Weighted cluster bounds for the spinless model with two repulsions on the three-leg ladder at n = 1/2

Spinless fermions move on an infinite one-dimensional lattice with sites A, B and C in each cell. Each cell's bonds, with the far end's cell offset in brackets, are of four types:
  α (legs): A–A(1), C–C(1), with t = 1, V = 2
  β (legs): B–B(1), with t = 1, V = 2
  γ (rungs): A–B, B–C, with t = 1.5, V = 2
  δ (farther pairs): A–B(1), B–A(1), B–C(1), C–B(1), with t = 0, V = 1
Coordination numbers are 5 for A and C, and 8 for B.

  H = Σ_bonds [−t T_ij + V q_i q_j],

with T_ij = c†_i c_j + h.c. and q_i = n_i − ½. There are n = 1/2 fermions per site, or 3/2 per cell, and e is the ground-state energy per site. How well do clusters of 2 to 14 sites bound e from below?

Bounds are rounded outwards (lower ones down, upper ones up), and a tiny safety margin can shift even round values. Unless stated otherwise, gaps and percentages come from the printed numbers.

Single bonds. First write H as a sum of two-site operators h.
  α, 2 per cell (1 = A, 2 = A): h = −T_12 + 2 q_1 q_2. With N = 0 to 2 fermions the lowest levels are 0.5, −1.5 and 0.5.
  β, 1 per cell (1 = B, 2 = B): the same h as α.
  γ, 2 per cell (1 = A, 2 = B): h = −1.5 T_12 + 2 q_1 q_2. The levels are 0.5, −2 and 0.5.
  δ, 4 per cell (1 = A, 2 = B): h = q_1 q_2. The levels are 0.25, −0.25 and 0.25.
The minima add, so e ≥ [2 × (−1.5) − 1.5 + 2 × (−2) + 4 × (−0.25)]/3 ≥ −3.1667.

Upper bounds come from trial states. Uncorrelated sites, filled at random, have energy 0. A Hartree–Fock state in a doubled cell (densities that differ by up to 0.43 on equivalent sites) gives e ≤ −1.1339. Matrix-product states of bond dimension 16, 40 and 100 give e ≤ −1.1545, −1.1559 and −1.1561. A gap is the distance from a lower bound to −1.1561, relative to the energy 1.1561 gained over the uncorrelated sites.

Anderson's clusters. Averaging a ground state over the lattice's symmetries keeps its energy and gives equivalent terms equal means. The equivalent sites are A ~ C. So if a cluster operator h has the same total coefficient, for each type of term, as one cell of H, then 3e = ⟨h⟩, which is at least the lowest level λ of h over all sectors of particle number. Particle–hole symmetry makes a chemical potential unnecessary. A cluster's means refer to the lowest state of h, or to a mixture if there are several. Several clusters (I, II, …) may share h, and then their λ add. In equal sharing, each of them counts once for every symmetric copy that it has per cell. The table gives the lower bound on e when each total is shared equally, and when the shares are optimized. Sites are named by position, so B1 is site B of cell 1.
row | sites | shape | bonds | largest sector | equal weights | optimized | gap | seconds
(a) | A0 B0 A1; A0 B0 B1 | triangle; triangle | 1α 1γ 1δ; 1β 1γ 1δ | 3 | −1.8884 | −1.8421 | 59% | <0.1
(b) | A0 B0 A1 B1 | complete graph | 1α 1β 2γ 2δ | 6 | −1.5001 | −1.5001 | 30% | <0.1
(c) | A0 B0 C0 A1 B1 | five triangles | 1α 1β 3γ 3δ | 10 | −1.6364 | −1.5001 | 30% | <0.1
(d) | A0 B0 A1 B1 A2 | five triangles | 2α 1β 2γ 3δ | 10 | −1.4773 | −1.3750 | 19% | <0.1
(e) | A0 B0 C0 A1 B1 C1 | eight triangles | 2α 1β 4γ 4δ | 20 | −1.5001 | −1.5001 | 30% | <0.1
(f) | A0 B0 A1 B1 A2 B2 | eight triangles | 2α 2β 3γ 4δ | 20 | −1.3865 | −1.3679 | 18% | <0.1
(g) | A0 B0 C0 A1 B1 C1 B2 | ten triangles | 2α 2β 4γ 6δ | 35 | −1.4742 | −1.4022 | 21% | 0.1
(h) | A0 B0 A1 B1 C1 A2 B2 | ten triangles | 2α 2β 4γ 6δ | 35 | −1.4303 | −1.2820 | 11% | 0.1
(i) | A0 B0 C0 A1 B1 C1 A2 B2 | 13 triangles | 3α 2β 5γ 7δ | 70 | −1.3588 | −1.2496 | 8.1% | 0.3
(j) | A0 B0 A1 B1 A2 B2 A3 B3 | twelve triangles | 3α 3β 4γ 6δ | 70 | −1.3784 | −1.3653 | 18% | 0.1
(k) | A0 B0 C0 A1 B1 C1 A2 B2 C2 | 16 triangles | 4α 2β 6γ 8δ | 126 | −1.2591 | −1.1983 | 3.7% | 0.1
(l) | A0 B0 C0 A1 B1 C1 A2 B2 C2 B3 | 18 triangles | 4α 3β 6γ 10δ | 252 | −1.2652 | −1.1943 | 3.3% | 0.5
(m) | A0 B0 C0 A1 B1 C1 A2 B2 C2 A3 B3 C3 | 24 triangles | 6α 3β 8γ 12δ | 924 | −1.2431 | −1.1890 | 2.8% | 1
(n) | A0 B0 C0 A1 B1 C1 A2 B2 C2 A3 B3 C3 A4 B4 | 29 triangles | 7α 4β 9γ 15δ | 3432 | −1.2333 | −1.1816 | 2.2% | 22
With equal weights (c), (e), (g), (h) and (l) each lose to some smaller cluster. Optimized, (k) with 9 sites beats every equal-weight row.

Number the sites as listed, from 1. Row (a) has bonds α 13, γ 12, δ 23 in I and β 23, γ 12, δ 13 in II. Its optimized weights round to
  h on I = −2 T_13 − 2.19 T_12 + 4 q_1 q_3 + 2.04 q_1 q_2 + 2.26 q_2 q_3.
  h on II = −T_23 − 0.81 T_12 + 2 q_2 q_3 + 1.96 q_1 q_2 + 1.74 q_1 q_3.
With 0, 1, 2, … fermions the lowest levels are about 2.07, −3.742, −3.742, 2.07 on I; 1.42, −1.784, −1.784, 1.42 on II. The proved minima give e ≥ [−3.7418 − 1.7844]/3 ≥ −1.8421.

Row (d) has bonds α 13 35, β 24, γ 12 34, δ 14 23 45. Its optimized weights round to
  h = −1.68 T_13 − 0.32 T_35 − T_24 − 0.78 T_12 − 2.22 T_34 + 1.39 q_1 q_3 + 2.61 q_3 q_5 + 2 q_2 q_4 + 0.69 q_1 q_2 + 3.31 q_3 q_4 + 1.12 q_1 q_4 + 1.03 q_2 q_3 + 1.85 q_4 q_5.
The levels are about 3.50, −3.33, −4.125, −4.125, −3.33, 3.50. The proved minimum gives e ≥ −4.1251/3 ≥ −1.3751. A separate certificate, not shown, has less rounded coefficients, and its own minimum over all particle numbers gives −1.3750.

Row (f) has bonds α 13 35, β 24 46, γ 12 34 56, δ 14 23 36 45. Its optimized weights round to
  h = −2(T_13 + T_35)/2 − (T_24 + T_46)/2 − 0.94(T_12 + T_56)/2 − 2.06 T_34 + 4(q_1 q_3 + q_3 q_5)/2 + 2(q_2 q_4 + q_4 q_6)/2 − 0.59(q_1 q_2 + q_5 q_6)/2 + 4.59 q_3 q_4 + 3.07(q_1 q_4 + q_4 q_5)/2 + 0.93(q_2 q_3 + q_3 q_6)/2.
The levels are about 3.50, −3.59, −4.00, −4.104, −4.00, −3.59, 3.50. The proved minimum gives e ≥ −4.1037/3 = −1.3679.

Row (k) has bonds α 14 36 47 69, β 25 58, γ 12 23 45 56 78 89, δ 15 24 26 35 48 57 59 68. In its certificate, h is the sum over rows of the coefficient times the average of the operators.
operators | equal share | mean at equal shares (uncertified) | optimized coefficient, rounded
T_ij on γ bonds, total −3:
  T_12, T_23, T_78, T_89 | 2/3 | 0.38 | −1.46
  T_45, T_56 | 1/3 | 0.0002 | −1.54
q_i q_j on γ bonds, total 4:
  q_1 q_2, q_2 q_3, q_7 q_8, q_8 q_9 | 2/3 | −0.07 | 0.42
  q_4 q_5, q_5 q_6 | 1/3 | −0.02 | 3.58
q_i q_j on δ bonds, total 4:
  q_1 q_5, q_3 q_5, q_5 q_7, q_5 q_9 | 1/2 | 0.03 | 2.57
  q_2 q_4, q_2 q_6, q_4 q_8, q_6 q_8 | 1/2 | 0.02 | 1.43
The terms that leave no choice add −2(T_14 + T_36 + T_47 + T_69)/4 − (T_25 + T_58)/2 + 4(q_1 q_4 + q_3 q_6 + q_4 q_7 + q_6 q_9)/4 + 2(q_2 q_5 + q_5 q_8)/2.
The levels are about 3.50, −1.23, −2.75, −3.34, −3.595, −3.595, −3.34, −2.75, −1.23, 3.50. The proved minimum gives e ≥ −3.5949/3 = −1.1983. Equal weights let ⟨T_12⟩ exceed ⟨T_45⟩ by 0.38, and the optimum brings both to about 0.24.

Reweighting (k) gains 0.0608, or 59% of its gap at equal weights. By the unrounded bounds of separate runs, reweighting only T_ij gives 59% of that gain and only q_i q_j gives 50%.

The gap 0.0422 of (k) splits among the terms of H by the difference of their uncertified means:
term | coefficient per site | mean in the bound | in the best trial state | part of the gap
T_ij on α bonds | −2/3 | 0.64410 | 0.33004 | 0.2094
T_ij on β bonds | −1/3 | 0.63958 | −0.02377 | 0.2211
T_ij on γ bonds | −1 | 0.24326 | 0.67364 | −0.4304
q_i q_j on α bonds | 4/3 | −0.14986 | −0.07032 | 0.1061
q_i q_j on β bonds | 2/3 | −0.12629 | −0.02782 | 0.0656
q_i q_j on γ bonds | 4/3 | −0.04872 | −0.14734 | −0.1315
q_i q_j on δ bonds | 4/3 | 0.02740 | 0.02875 | 0.0018
These approximate parts add up to 0.0421.

Result: −1.1816 ≤ e ≤ −1.1561, a gap of 2.2%. The lower bound comes from row (n), by a separate certificate that is not shown. The best mean-field energy found, −1.1339, is too high by 0.0222 to 0.0477.